Casimir bounds for a Heisenberg magnet on an infinite chain of corner-sharing squares

Site i has spin sᵢ and spin vector Sᵢ (ħ = 1). H is the sum of h over all shifts of the site numbers by multiples of 3. Enclose the ground-state energy per cell, e₀, for
  (a) h = S₁·S₂ + S₁·S₃ + S₂·S₄ + S₃·S₄, with all spins 1
  (b) h = 3S₁·S₂ + 3S₁·S₃ + 4S₂·S₄ + 4S₃·S₄, with all spins 1
  (c) h = 2S₁·S₂ + 3S₁·S₃ + 2S₂·S₄ + 3S₃·S₄, with spin 3/2 on site 1; 1/2 on sites 2 and 3
  (d) h = S₁·S₂ + S₁·S₃ + 2S₂·S₄ + 2S₃·S₄, with spin 1/2 on site 1; 5/2 on sites 2 and 3

Bounds are rounded outwards (lower ones down, upper ones up). Percentages come from the rounded numbers as printed.

(a) Giving each term its own lowest eigenvalue, e₀ ≥ −8. Larger blocks can do better, and the addition of angular momenta solves some of them. Translates of a term count as the same term.

If the spins of two groups of sites add up to p ≥ q, the scalar product of their spin vectors is at least −q(p + 1). Allowing stars (a site with some of its neighbours), write h as the sum of the left sides in
  S₄·(S₂ + S₃ + S₅ + S₆) ≥ −1·5 = −5
So e₀ ≥ −5. Allowing bipartite blocks (two groups with every bond between them) gains nothing.

For an upper bound, take the state, repeated every six sites, with
  S₂ + S₃ + S₅ (spin 3) and S₄ coupled to spin 2 down, with scalar product −4 and ⟨S₂ᶻ⟩ = ⟨S₃ᶻ⟩ = ⟨S₅ᶻ⟩ = −8/9, ⟨S₄ᶻ⟩ = 2/3
  S₁ᶻ = 1, S₆ᶻ = −1
In a group of sites at its largest spin p, Sᵢ acts as sᵢ/p times the group's spin, and an inner bond gives sᵢsⱼ. The moments follow from a rule: if spins p and q are coupled to total spin S with Sᶻ = S, the first has the mean z component [S(S+1) + p(p+1) − q(q+1)]/(2S + 2). A bond between separate factors of the state gives ⟨Sᵢᶻ⟩⟨Sⱼᶻ⟩. Two cells give e₀ ≤ [−8/9 − 8/9 − 4/3 − 4/3 − 4/3 + (2/3)·(−1) − 8/9 − 1]/2 = −25/6 ≤ −4.1666.

Hence −5 ≤ e₀ ≤ −4.1666, a gap of 20% of the trial energy's depth below the spectrum's mean (at 0). A ring of 9 sites gives −4.916 (uncertified).

(b) Term by term, e₀ ≥ −28.

Allowing stars, write h as the sum of the left sides in
  S₄·(S₂ + S₃) ≥ −1·3 = −3
  3S₄·(S₂ + S₃ + S₅ + S₆) ≥ −3·1·5 = −15
The shared terms add up: 1 + 3 = 4 for S₂·S₄, S₃·S₄. So e₀ ≥ −18. Allowing bipartite blocks gains nothing.

For an upper bound, take the state, repeated every six sites, with
  S₂ + S₃ + S₅ + S₆ (spin 4) and S₄ + S₇ (spin 2) coupled to spin 2 up, with scalar product −10 and ⟨S₂ᶻ⟩ = ⟨S₃ᶻ⟩ = ⟨S₅ᶻ⟩ = ⟨S₆ᶻ⟩ = 5/6, ⟨S₄ᶻ⟩ = ⟨S₇ᶻ⟩ = −2/3
Two cells give e₀ ≤ [3·(−2/3)·(5/6) + 3·(−2/3)·(5/6) + 4·(−5/4) + 4·(−5/4) + 3·(−5/4) + 3·(−5/4) + 4·(−5/4) + 4·(−5/4)]/2 = −185/12 ≤ −15.4166.

Hence −18 ≤ e₀ ≤ −15.4166, a gap of 17% of the trial energy's depth below the spectrum's mean (at 0). A ring of 9 sites gives −17.277.

(c) Term by term, e₀ ≥ −25/2.

Allowing stars, write h as the sum of the left sides in
  2S₂·(S₁ + S₄) ≥ −2·(1/2)·4 = −4
  3S₃·(S₁ + S₄) ≥ −3·(1/2)·4 = −6
So e₀ ≥ −10. Allowing bipartite blocks gains nothing.

For an upper bound, take the state, repeated every six sites, with
  S₂ + S₃ (spin 1) and S₁ + S₄ (spin 3) coupled to spin 2 up, with scalar product −4 and ⟨S₁ᶻ⟩ = ⟨S₄ᶻ⟩ = 4/3, ⟨S₂ᶻ⟩ = ⟨S₃ᶻ⟩ = −1/3
  S₅ᶻ = S₆ᶻ = −1/2
Two cells give e₀ ≤ [2·(−1) + 3·(−1) + 2·(−1) + 3·(−1) + 2·(4/3)·(−1/2) + 3·(4/3)·(−1/2) + 2·(−1/2)·(4/3) + 3·(−1/2)·(4/3)]/2 = −25/3 ≤ −8.3333.

Hence −10 ≤ e₀ ≤ −8.3333, a gap of 20% of the trial energy's depth below the spectrum's mean (at 0). A ring of 9 sites gives −9.749.

(d) Term by term, e₀ ≥ −21/2.

Allowing stars, write h as the sum of the left sides in
  S₄·(S₂ + S₃) ≥ −(1/2)·6 = −3
  S₄·(S₂ + S₃ + S₅ + S₆) ≥ −(1/2)·11 = −11/2
Here 1 + 1 = 2 for S₂·S₄, S₃·S₄. So e₀ ≥ −17/2 = −8.5. Allowing bipartite blocks gains nothing.

For an upper bound, take the state, repeated every three sites, with
  S₂ + S₃ (spin 5) and S₄ coupled to spin 9/2 up, with scalar product −3 and ⟨S₂ᶻ⟩ = ⟨S₃ᶻ⟩ = 27/11, ⟨S₄ᶻ⟩ = −9/22
This gives ⟨h⟩ = (−9/22)·(27/11) + (−9/22)·(27/11) + 2·(−3/2) + 2·(−3/2) = −969/121 ≤ −8.0082.

Hence −8.5 ≤ e₀ ≤ −8.0082, a gap of 6.1% of the trial energy's depth below the spectrum's mean (at 0). A ring of 6 sites gives −8.334.